Barta's bound for the XXZ model on a rectified hexagonal prism

For 18 spins 1/2, H = Σ (−SᵢˣSⱼˣ − SᵢʸSⱼʸ + SᵢᶻSⱼᶻ) over 36 bonds: the path 1–2–…–18, 1–3, 1–9, 1–10, 2–11, 2–14, 3–5, 4–8, 4–9, 5–7, 6–15, 6–16, 7–18, 8–18, 10–12, 11–14, 12–17, 13–15, 13–17, 16–18. Bound the lowest energy E with total Sᶻ = 0, and the step from E to the lowest energy with Sᶻ = 1.

Bounds are rounded outwards (lower ones down, upper ones up) unless marked “about”. Errors and the step's range come from the printed bounds.

Every exchange element is −1/2, though the graph has odd loops, so E ≥ min Hψ/ψ for any ψ > 0 on the 48,620 configurations with 9 spins down. If a counts antiparallel bonds, ψ = 1 has Hψ/ψ = 9 − a. As a is at most 24 and averages 36×2×9×9/(18×17) = 324/17, −15 ≤ E ≤ −10.058.

Take ψ = tᵃ with t = 1.22. Exchanging an antiparallel bond's spins adds −½t^(the change in a) to the diagonal energy. The worst configuration at each a:
a | configurations | down spins of the worst | Hψ/ψ
24 | 3640 | {1,2,4,6,7,8,12,13,16} | −3 − ½(12 + 12t⁻²) ≥ −13.032
22 | 8400 | {1,2,4,6,7,8,12,13,15} | −2 − ½(5t² + 10 + 7t⁻²) ≥ −13.073
20 | 13,860 | {1,2,6,7,8,9,12,13,15} | −1 − ½(10t² + 8 + 2t⁻²) ≥ −13.114
18 | 11,520 | {1,5,6,7,9,10,12,13,14} | −½(2t⁴ + 10t² + 4 + 2t⁻²) ≥ −12.330
16 | 7740 | {1,3,5,6,7,10,12,13,15} | 1 − ½(4t⁴ + 12t²) ≥ −12.362
14 | 2448 | {2…7,10,11,12} | 2 − ½(6t⁴ + 6t² + 2) ≥ −10.112
12 | 880 | {1,2,3,5,6,7,10,11,12} | 3 − ½(12t⁴) ≥ −10.293
10 | 96 | {1…7,9,10} | 4 − ½(5t⁴ + 4t² + 1) ≥ −5.016
8 | 36 | {1…9} | 5 − ½(8t⁴) ≥ −3.862
So E ≥ −13.114. Raising t worsens the row a = 20, and lowering it a = 24. Numerically, those values of a hold 18% and 44% of the true state's weight.

For comparison, H is half the sum of the stars of 4 bonds around every site, with the minima −(4 + 2)/4, so E ≥ ½(−18×1.5) = −13.5.

The eigenvector certifies −12.10341 ≤ E ≤ −12.10340. Barta's and Rayleigh's bounds, each optimized, with parameters counted after symmetry and errors relative to that upper end:
  tᵃ (1 parameter, 0.2 s): −13.063 (7.9%) and −11.996 (0.89%)
  a factor per bond (2 parameters, 0.2 s): −13.025 (7.6%) and −11.997 (0.88%)
  + pairs at distance 2 (7 parameters, 0.3 s): −12.553 (3.7%) and −12.090 (0.11%)
  + all pairs (11 parameters, 0.4 s): −12.406 (2.5%) and −12.1004 (0.025%)
Rayleigh's best t is about 1.326, and at its unrounded value Barta's bound is about −15.7.

With 8 spins down, such functions give [−12.239, −11.8342]. So by them alone the step lies between −12.239 + 12.1004 = −0.1386 and −11.8342 + 12.406 = 0.5718, which doesn't even show its sign. That sector's eigenvector certifies [−11.84269, −11.84268], and the two eigenvectors narrow the difference to [0.26071, 0.26073].